Low levels of a sum of two powers, bounded by tangent power laws

In the continuum in three dimensions, H = −∇² + V(r) (ħ = 1, mass ½), with V(r) = r − 15/r^(3/2). A level (n,ℓ) has n radial nodes and angular momentum ℓ. Bound (0,0), (0,1), (1,0), (1,1), (0,3), (2,0), (1,2), (1,3) and (3,0), with errors relative to each level's kinetic energy.

Bounds are rounded outwards (lower ones down, upper ones up). Errors and gaps come from the printed numbers; errors marked "under" are worst cases, rounded up.

Here V′ = 22.5/r^(5/2) + 1 is positive, and V″ = −56.25/r^(7/2). If V is a convex function of h(r), each tangent c + a h lies below V and bounds every level from below, by min–max. Concavity gives upper bounds. Any contact radius t is valid. The tables round the best t, and give the tangent's a and c, the level in the potential a h, and the bound that results. Errors are measured from the middle of the node count's intervals, in the last table.

For h = r², rV″ − V′ = −78.75/r^(5/2) − 1 is negative, so V is concave in h. Then a = 11.25/t^(7/2) + 0.5/t and c = 0.5t − 26.25/t^(3/2). The oscillator gives E ≤ c + M√a, with M = 4n + 2ℓ + 3. This is best where t³V′ = 22.5√t + t³ equals 0.5M².
level | M | t | a | c | level of a h | upper | error
(0,0) | 3 | 0.04 | 878920 | −3281.2 | 2812.5 | −468 | 32%
(0,1) | 5 | 0.31 | 679.9 | −151.9 | 130.4 | −21 | 28%
(1,0) | 7 | 1.07 | 9.345 | −23.2 | 21.4 | −1 | 33%
(1,1) | 9 | 2 | 1.244 | −8.28 | 10.04 | 1.8 | 35%
(0,3) | 9 | 2 | 1.2444 | −8.281 | 10.040 | 1.76 | 20%
(2,0) | 11 | 2.8 | 0.4848 | −4.2 | 7.7 | 4 | 35%
(1,2) | 11 | 2.8 | 0.4848 | −4.20 | 7.66 | 3.5 | 40%
(1,3) | 13 | 3.5 | 0.2831 | −2.259 | 6.917 | 4.66 | 35%
(3,0) | 15 | 4.1 | 0.2026 | −1.11 | 6.75 | 5.7 | 43%

For h = −1/r^(3/2), rV″ + 5V′/2 = 2.5 is positive, so V is convex in h. Then a = 15 + 2t^(5/2)/3 and c = 5t/3. By scaling, E ≥ c + ε a⁴, where ε is a node-count bound for −∇² − 1/r^(3/2).
level | ε | t | a | c | level of a h | lower | error
(0,0) | −0.29863 | 0.0039 | 15.00000063 | 0.0065 | −15118.1463 | −15118.140 | under 0.0002%
(0,1) | −0.0026538 | 0.092 | 15.001712 | 0.1533 | −134.4100 | −134.257 | 0.012%
(1,0) | −0.011156 | 0.035 | 15.000153 | 0.0583 | −564.7955 | −564.738 | 0.0033%
(1,1) | −0.00043492 | 0.31 | 15.0357 | 0.517 | −22.228 | −21.72 | 0.34%
(0,3) | −0.000032362 | 1.42 | 16.6019 | 2.367 | −2.458 | −0.10 | 3.9%
(2,0) | −0.0014003 | 0.141 | 15.00498 | 0.235 | −70.984 | −70.75 | 0.064%
(1,2) | −0.000055882 | 1.09 | 15.827 | 1.817 | −3.506 | −1.69 | 5.3%
(1,3) | −0.000012278 | 2.1 | 19.2605 | 3.500 | −1.690 | 1.81 | 16%
(3,0) | −0.00030303 | 0.39 | 15.06332 | 0.650 | −15.602 | −14.96 | 0.79%

For h = r, V″ = −56.25/r^(7/2) is negative, so V is concave in h. Then a = 22.5/t^(5/2) + 1 and c = −37.5/t^(3/2). By scaling, E ≤ c + ε a^(2/3), where ε is a node-count bound for −∇² + r.
level | ε | t | a | c | level of a h | upper | error
(0,0) | 2.3382 | 0.028 | 171510 | −8003.8 | 7217.9 | −785 | 32%
(0,1) | 3.3613 | 0.25 | 721.0 | −300.0 | 270.3 | −29 | 26%
(1,0) | 4.088 | 0.77 | 44.25 | −55.5 | 51.1 | −4 | 33%
(1,1) | 4.8845 | 1.72 | 6.799 | −16.62 | 17.53 | 1.0 | 34%
(0,3) | 5.051 | 1.92 | 5.4048 | −14.095 | 15.556 | 1.47 | 17%
(2,0) | 5.5206 | 2.4 | 3.521 | −10.1 | 12.8 | 3 | 35%
(1,2) | 5.6298 | 2.6 | 3.064 | −8.94 | 11.88 | 3.0 | 36%
(1,3) | 6.3322 | 3.3 | 2.1374 | −6.255 | 10.507 | 4.26 | 28%
(3,0) | 6.7868 | 3.7 | 1.854 | −5.27 | 10.24 | 5.0 | 41%

A validated node count gives the true levels. They are shown with the gap between the best bounds above, the uncertified kinetic energy and mean radius, and the local power 1 + rV″/V′ there:
level | E between | envelope gap | ⟨T⟩ | ⟨r⟩ | power
(0,0) | −15118.10 and −15118.08 | 32% | 45400 | 0.00821 | −1.50
(0,1) | −134.2074 and −134.2073 | 26% | 403 | 0.137 | −1.50
(1,0) | −564.682 and −564.681 | 33% | 1690 | 0.0698 | −1.50
(1,1) | −21.493 and −21.492 | 34% | 67.1 | 0.523 | −1.48
(0,3) | 0.197 and 0.198 | 20% | 7.67 | 1.65 | −1.16
(2,0) | −70.615 and −70.614 | 35% | 213 | 0.275 | −1.50
(1,2) | −1.088 and −1.087 | 41% | 11.4 | 1.63 | −1.17
(1,3) | 2.704 and 2.705 | 44% | 5.59 | 2.74 | −0.61
(3,0) | −14.584 and −14.583 | 42% | 47.5 | 0.752 | −1.45

Of the eight steps between these levels in order of energy, the envelopes prove (0,0) < (1,0) and (0,3) < (1,3). Concavity in r² itself (Baumgartner–Grosse–Martin) puts (1,1) below (0,3) and (2,0) below (1,2), in fact by 22 and 70.